Choosing moments to bound the energy of isoxazole in the Hubbard model

The molecule is C₃H₃NO, with the SMILES c1cnoc1. Its five heavy atoms, numbered in that order, have one π orbital each, and the five bonds are 1–2–3–4–5 and 1–5. The Hamiltonian is H = −t Σ hᵢⱼ + Σ εᵢnᵢ + U Σ nᵢ↑nᵢ↓, where hᵢⱼ = Σσ (c†ᵢσ cⱼσ + h.c.) hops along a bond. Here t = 1 and U = 1.5, so energies are in units of t. The site energy εᵢ is −0.5 on nitrogen 3, −2.75 on oxygen 4, and 0 elsewhere.

E₀ is the lowest energy of this finite lattice model with six π electrons. Which of eight families of constraints raise a lower bound on it most?

Bounds are rounded outwards (lower ones down, upper ones up). Unless stated otherwise, gaps and percentages come from the printed numbers.

The Hückel levels are −3.467, −1.395, −0.811, 0.853 and 1.570, so six free electrons close a shell below a gap of 1.664, at a total of −11.35. With the interaction, the best determinant found gives E₀ ≤ −8.48256, and a numerical eigenvector of spin 0 over 100 determinants gives E₀ ≤ −8.64999. Their difference, 0.16743, serves as the correlation energy.

A ground state makes the matrix ⟨A†B⟩ positive semidefinite for A, B in any list of operators, and has ⟨A†(Σnᵢ − 6)⟩ = 0, so the least ⟨H⟩ under these conditions is a lower bound. The first list has 1, cᵢσ, nᵢ, nᵢ↑nᵢ↓, cᵢ↑cᵢ↓, the spins Sᵢ and their adjoints. Averaging over spin rotations leaves 80 unknown moments, and the bound is −9.83410. No state has the optimal moments found. They make atom 2 empty, single and double with probabilities p₀ = 0.000, p₁ = 1.000 and p₂ = 0.000, for which Cauchy–Schwarz limits √(⟨h₁₂⟩² + ⟨h₂₃⟩²) to √(8p₁)(√p₀ + √p₂) = 0.00, yet they have √(1.141² + 1.575²) = 1.94.

At atom 1 the equations of motion are
  [c₁↑, H] = −c₂↑ − c₅↑ + 1.5n₁↓c₁↑,
  [n₁↓c₁↑, H] = 1.5n₁↓c₁↑ − (n₁↓c₂↑ − S⁻₁c₂↓ + c†₂↓c₁↑c₁↓) − (n₁↓c₅↑ − S⁻₁c₅↓ + c†₅↓c₁↑c₁↓).
They suggest some of these eight candidates, each taken together with adjoints, spin-rotated images and i ↔ j:
- Hubbard operators: nᵢ↓cᵢ↑ on the 5 atoms
- bond hops: c†ᵢσ cⱼσ′ on the 5 bonds
- spin-dressed electrons: Sᶻᵢcⱼ↑ + S⁻ᵢcⱼ↓ on the 5 bonds
- charge-dressed electrons: nᵢcⱼ↑ on the 5 bonds
- electron triples: cᵢ↑cᵢ↓cⱼ↑ on the 5 bonds
- assisted hops: Σσ (nᵢ,−σ − ½)c†ᵢσ cⱼσ on the 5 bonds
- distant spin dressings: Sᶻᵢcₖ↑ + S⁻ᵢcₖ↓ on the 5 pairs i, k two bonds apart
- three-site density matrices: ρ ⪰ 0 on the 5 connected triples

Each round tries every candidate left. The table gives the share of the remaining gap that it closes, and the best is kept. A row ends when its family is kept. We stop after four rounds. Figures for sets whose bounds aren't printed use unrounded values.

candidate | round 1 | round 2 | round 3 | round 4
Hubbard operators | 94% | 84%
bond hops | 92% | 61% | 17% | 3%
spin-dressed electrons | 0% | 63% | 63%
charge-dressed electrons | 58% | 44% | 44% | 37%
electron triples | 0% | 22% | 7% | 0%
assisted hops | 45% | 20% | 5% | 12%
distant spin dressings | 0% | 12% | 27% | 61%
three-site density matrices | 95%

round | added | moments | largest block | seconds for the kept set | E₀ ≥ | gap/correlation energy
1 | three-site density matrices | 450 | 10 | 0.4 | −8.71481 | 39%
2 | Hubbard operators | 450 | 10 | 0.4 | −8.66053 | 6.3%
3 | spin-dressed electrons | 490 | 20 | 0.5 | −8.65386 | 2.3%
4 | distant spin dressings | 585 | 30 | 0.7 | −8.65151 | 0.91%

The spin-dressed electrons work together with the three-site density matrices: they raise the bound by under 0.001 in round 1, but by 0.041 in round 2. Once the three-site density matrices are in, the gain from Hubbard operators falls from 1.118 to 0.05428. Leaving one family out of the final set multiplies its gap by 3.5 (three-site density matrices), 9.4 (Hubbard operators), 5.1 (spin-dressed electrons) and 2.5 (distant spin dressings).

Here are some uncertified moments of the optima found, beside the trial state's.

moment | round 1 | round 2 | round 4 | trial state
⟨n₁⟩ | 1.073 | 1.078 | 1.081 | 1.081
⟨n₂⟩ | 1.020 | 1.020 | 1.022 | 1.022
⟨n₃⟩ | 1.168 | 1.170 | 1.168 | 1.168
⟨n₄⟩ | 1.743 | 1.742 | 1.740 | 1.740
⟨n₅⟩ | 0.997 | 0.990 | 0.989 | 0.989
⟨n₁↑n₁↓⟩ | 0.219 | 0.238 | 0.241 | 0.241
⟨n₂↑n₂↓⟩ | 0.196 | 0.206 | 0.209 | 0.209
⟨n₃↑n₃↓⟩ | 0.279 | 0.284 | 0.286 | 0.286
⟨n₄↑n₄↓⟩ | 0.751 | 0.753 | 0.752 | 0.752
⟨n₅↑n₅↓⟩ | 0.182 | 0.183 | 0.186 | 0.186
⟨h₁₂⟩ | 1.131 | 1.126 | 1.121 | 1.121
⟨h₁₅⟩ | 1.507 | 1.508 | 1.509 | 1.510
⟨h₂₃⟩ | 1.501 | 1.501 | 1.506 | 1.507
⟨h₃₄⟩ | 0.780 | 0.781 | 0.784 | 0.784
⟨h₄₅⟩ | 0.861 | 0.866 | 0.870 | 0.870
⟨S₁·S₂⟩ | −0.185 | −0.160 | −0.160 | −0.160
⟨S₁·S₅⟩ | −0.329 | −0.304 | −0.301 | −0.301
⟨S₂·S₃⟩ | −0.317 | −0.298 | −0.299 | −0.299
⟨S₃·S₄⟩ | −0.055 | −0.056 | −0.060 | −0.060
⟨S₄·S₅⟩ | −0.074 | −0.078 | −0.081 | −0.081

With the multipliers checked in interval arithmetic, the families kept give −8.65151 ≤ E₀ ≤ −8.64999.